How heavy must a charge −0.6 be to bind to a one-electron ion of nuclear charge 40/41?

In atomic units and in the continuum, two distinguishable particles around a fixed centre 3 have H = p₁²/2 + p₂²/(2m) − 40/(41r₁₃) − 24/(41r₂₃) + 0.6/r₁₂. Bound m*, the infimum of the masses m for which H has a level below its continuum.

Final and intermediate bounds are rounded outwards (lower ones down, upper ones up), with their coefficients rounded in the safe direction. Gaps come from the printed bounds.

1. Projection. For m ≤ 25/12 the threshold is −800/1681, and states with particle 1 outside e^(−40r/41) have at least −200/1681 − 288m/1681 ≥ −800/1681. With P the projector on that orbital, 1/r₁₂ ≥ P/√(r² + 1.78²), where r = r₂₃, by Cauchy–Schwarz and ⟨r₁₃²⟩ = 3.151875 ≤ 1.78². So nothing binds unless particle 2 binds in −W, with rW = 0.6(40/41 − u/√(1 + u²)) and u = r/1.78. W is positive only for u < 40/9.

2. Hardy. Nothing binds if r²W ≤ 1/(8m). The slope of u²/√(1 + u²) is u(u² + 2)/(1 + u²)^(3/2), which rises until u = √2 and then stays above 1. The maximum of (40/41)u − u²/√(1 + u²) lies at or below u = 0.74, since 0.74·2.5476/1.5476^(3/2) ≥ 40/41. There it equals u²/(1 + u²)^(3/2), which increases up to √2. So it's at most 0.74²/1.5476^(3/2) ≤ 0.285, and m* ≥ 1/(8·0.6·1.78·0.285) ≥ 0.410.

3. Bargmann. Binding needs 2m∫rW₊dr > 1. The integral is 0.6·1.78·[(40/41)u − √(1 + u²)] between 0 and 40/9, or 4272/5125, so m* ≥ 1/(2·(4272/5125)) = 5125/8544 ≥ 0.599.

4. Glaser, Grosse, Martin and Thirring. Binding needs 6m²∫r³W₊²dr ≥ 1. Here ∫u(40/41 − u/√(1 + u²))₊²du = (3281/3362)·(40/9)² − (40/41)·((40/9)·(41/9) − ln(9)) − ln(41/9) ≤ 0.152, so m* ≥ 1/(0.6·1.78·√(6·0.152)) ≥ 0.980.

5. Binding at m = 1.7. The two atoms now lie at −800/1681 and −2448/8405, and E is the bottom of H's spectrum. Any state's mean energy bounds E from above. Put r₁₂ = x + y, r₁₃ = x + z, r₂₃ = y + z, with volume r₁₂r₁₃r₂₃ dx dy dz. For the weight exp(−αx − βy − γz), let Π = αβγ. In units of 1/Π³, the overlap (the integral of 1) is 2(α + β + γ)(αβ + αγ + βγ) − 4Π, and the integral of 1/r₁₂ is 2α²β² + (α + β + γ)Π. By parts, ψ = e^(−F) has ⟨p²⟩ = ⟨∇²F⟩/2. Between two exponentials with exponents a, b and a′, b′ at a particle, its p² gives (a + b)(a′ + b′) − (ab′ + a′b)(1 − cos θ), with θ the angle there, and the integral of 1 − cos θ₁ is 4α²(β + γ). Take ψ = φ + χ/3, with φ = exp(2r₁₂ − 6r₁₃ − 7r₂₃) and χ = exp(−6r₁₃ − r₂₃).
φ² has (α, β, γ) = (8, 10, 26), Π = 2080 and overlap 2·44·548 − 4·2080 = 39904. 1/r₁₂ gives 2·80² + 91520 = 104320, 1/r₁₃ gives 2·208² + 91520 = 178048 and 1/r₂₃ gives 2·260² + 91520 = 226720.
Then p₁² gives −2·104320 + 6·178048 = 859648 and p₂² gives −2·104320 + 7·226720 = 1378400. The kinetic energy is (1/2)·859648 + (5/17)·1378400 = 14199008/17 and the net attraction is −0.6·104320 + (40/41)·178048 + (24/41)·226720 = 9996928/41.
φχ has (α, β, γ) = (10, 6, 20), Π = 1200 and overlap 2·36·380 − 4·1200 = 22560. 1/r₁₂ gives 2·60² + 43200 = 50400, 1/r₁₃ gives 2·200² + 43200 = 123200 and 1/r₂₃ gives 2·120² + 43200 = 72000. The three 1 − cos θ give 10400, 4320 and 25600.
Then p₁² gives 24·22560 + 12·10400 = 666240 and p₂² gives 5·22560 + 2·4320 = 121440. The kinetic energy is (1/2)·666240 + (5/17)·121440 = 6270240/17 and the net attraction is −0.6·50400 + (40/41)·123200 + (24/41)·72000 = 5416160/41.
χ² has (α, β, γ) = (12, 2, 14), Π = 336 and overlap 2·28·220 − 4·336 = 10976. 1/r₁₂ gives 2·24² + 9408 = 10560, 1/r₁₃ gives 2·168² + 9408 = 65856 and 1/r₂₃ gives 2·28² + 9408 = 10976.
Then p₁² gives 6·65856 = 395136 and p₂² gives 10976. The kinetic energy is (1/2)·395136 + (5/17)·10976 = 3413536/17 and the net attraction is −0.6·10560 + (40/41)·65856 + (24/41)·10976 = 2637888/41.
Relative to φ², the other two have the weights (2/3)·(26/15)³ ≈ 3.4718025 and (1/9)·(130/21)³ ≈ 26.359044. The sums are about 407544.7 for the norm, 7408564 for the kinetic energy and 2398365 for the attraction.
Multiplying the exponents by λ gives ⟨H⟩ ≤ 18.1786λ² − 5.88491λ. At λ ≈ 0.1619, E ≤ −5.88491²/(4·18.1786) ≤ −0.47627. That is below −800/1681.

Result: 0.980 ≤ m* ≤ 1.7. Relative to the mass at which the two atoms are degenerate, 25/9, the gaps are 46.4% (Hardy), 39.6% (Bargmann) and 25.9% (squared potential).

Second case. Two distinguishable particles around a fixed centre 3 have H = p₁²/2 + p₂²/(2m) − 40/(41r₁₃) − 80/(123r₂₃) + 2/(3r₁₂).

1. Projection. For m ≤ 27/16 the threshold is −800/1681, and states with particle 1 outside e^(−40r/41) have at least −200/1681 − 3200m/15129 ≥ −800/1681. With P the projector on that orbital, 1/r₁₂ ≥ P/√(r² + 1.78²), where r = r₂₃, by Cauchy–Schwarz and ⟨r₁₃²⟩ = 3.151875 ≤ 1.78². So nothing binds unless particle 2 binds in −W, with rW = (2/3)(40/41 − u/√(1 + u²)) and u = r/1.78. W is positive only for u < 40/9.

2. Hardy. Nothing binds if r²W ≤ 1/(8m). The maximum of (40/41)u − u²/√(1 + u²) lies at or below u = 0.74, since 0.74·2.5476/1.5476^(3/2) ≥ 40/41. There it equals u²/(1 + u²)^(3/2), which increases up to √2. So it's at most 0.74²/1.5476^(3/2) ≤ 0.285, and m* ≥ 1/(8·(2/3)·1.78·0.285) = 625/1691 ≥ 0.369.

3. Bargmann. Binding needs 2m∫rW₊dr > 1. The integral is (2/3)·1.78·[(40/41)u − √(1 + u²)] between 0 and 40/9, or 2848/3075, so m* ≥ 1/(2·(2848/3075)) = 3075/5696 ≥ 0.539.

4. Glaser, Grosse, Martin and Thirring. Binding needs 6m²∫r³W₊²dr ≥ 1. Here ∫u(40/41 − u/√(1 + u²))₊²du = (3281/3362)·(40/9)² − (40/41)·((40/9)·(41/9) − ln(9)) − ln(41/9) ≤ 0.152, so m* ≥ 1/((2/3)·1.78·√(6·0.152)) ≥ 0.882.

5. Binding at m = 1.5. The two atoms now lie at −800/1681 and −1600/5043, and E is the bottom of H's spectrum. Take ψ = φ + χ/3, with φ = exp(2r₁₂ − 6r₁₃ − 7r₂₃) and χ = exp(−7r₁₃ − r₂₃).
φ² has (α, β, γ) = (8, 10, 26), Π = 2080 and overlap 2·44·548 − 4·2080 = 39904. 1/r₁₂ gives 2·80² + 91520 = 104320, 1/r₁₃ gives 2·208² + 91520 = 178048 and 1/r₂₃ gives 2·260² + 91520 = 226720.
Then p₁² gives −2·104320 + 6·178048 = 859648 and p₂² gives −2·104320 + 7·226720 = 1378400. The kinetic energy is (1/2)·859648 + (1/3)·1378400 = 2667872/3 and the net attraction is −(2/3)·104320 + (40/41)·178048 + (80/123)·226720 = 30949120/123.
φχ has (α, β, γ) = (11, 6, 21), Π = 1386 and overlap 2·38·423 − 4·1386 = 26604. 1/r₁₂ gives 2·66² + 52668 = 61380, 1/r₁₃ gives 2·231² + 52668 = 159390 and 1/r₂₃ gives 2·126² + 52668 = 84420. The three 1 − cos θ give 13068, 4608 and 29988.
Then p₁² gives 28·26604 + 14·13068 = 927864 and p₂² gives 5·26604 + 2·4608 = 142236. The kinetic energy is (1/2)·927864 + (1/3)·142236 = 511344 and the net attraction is −(2/3)·61380 + (40/41)·159390 + (80/123)·84420 = 6949080/41.
χ² has (α, β, γ) = (14, 2, 16), Π = 448 and overlap 2·32·284 − 4·448 = 16384. 1/r₁₂ gives 2·28² + 14336 = 15904, 1/r₁₃ gives 2·224² + 14336 = 114688 and 1/r₂₃ gives 2·32² + 14336 = 16384.
Then p₁² gives 7·114688 = 802816 and p₂² gives 16384. The kinetic energy is (1/2)·802816 + (1/3)·16384 = 1220608/3 and the net attraction is −(2/3)·15904 + (40/41)·114688 + (80/123)·16384 = 13769152/123.
Relative to φ², the other two have the weights (2/3)·(1040/693)³ ≈ 2.2532483 and (1/9)·(65/14)³ ≈ 11.120222. The sums are about 282043.1 for the norm, 6565953 for the kinetic energy and 1878367 for the attraction.
Multiplying the exponents by λ gives ⟨H⟩ ≤ 23.2800λ² − 6.65985λ. At λ ≈ 0.1430, E ≤ −6.65985²/(4·23.2800) ≤ −0.47630. That is below −800/1681.

Result: 0.882 ≤ m* ≤ 1.5. Relative to the mass at which the two atoms are degenerate, 9/4, the gaps are 50.3% (Hardy), 42.7% (Bargmann) and 27.5% (squared potential).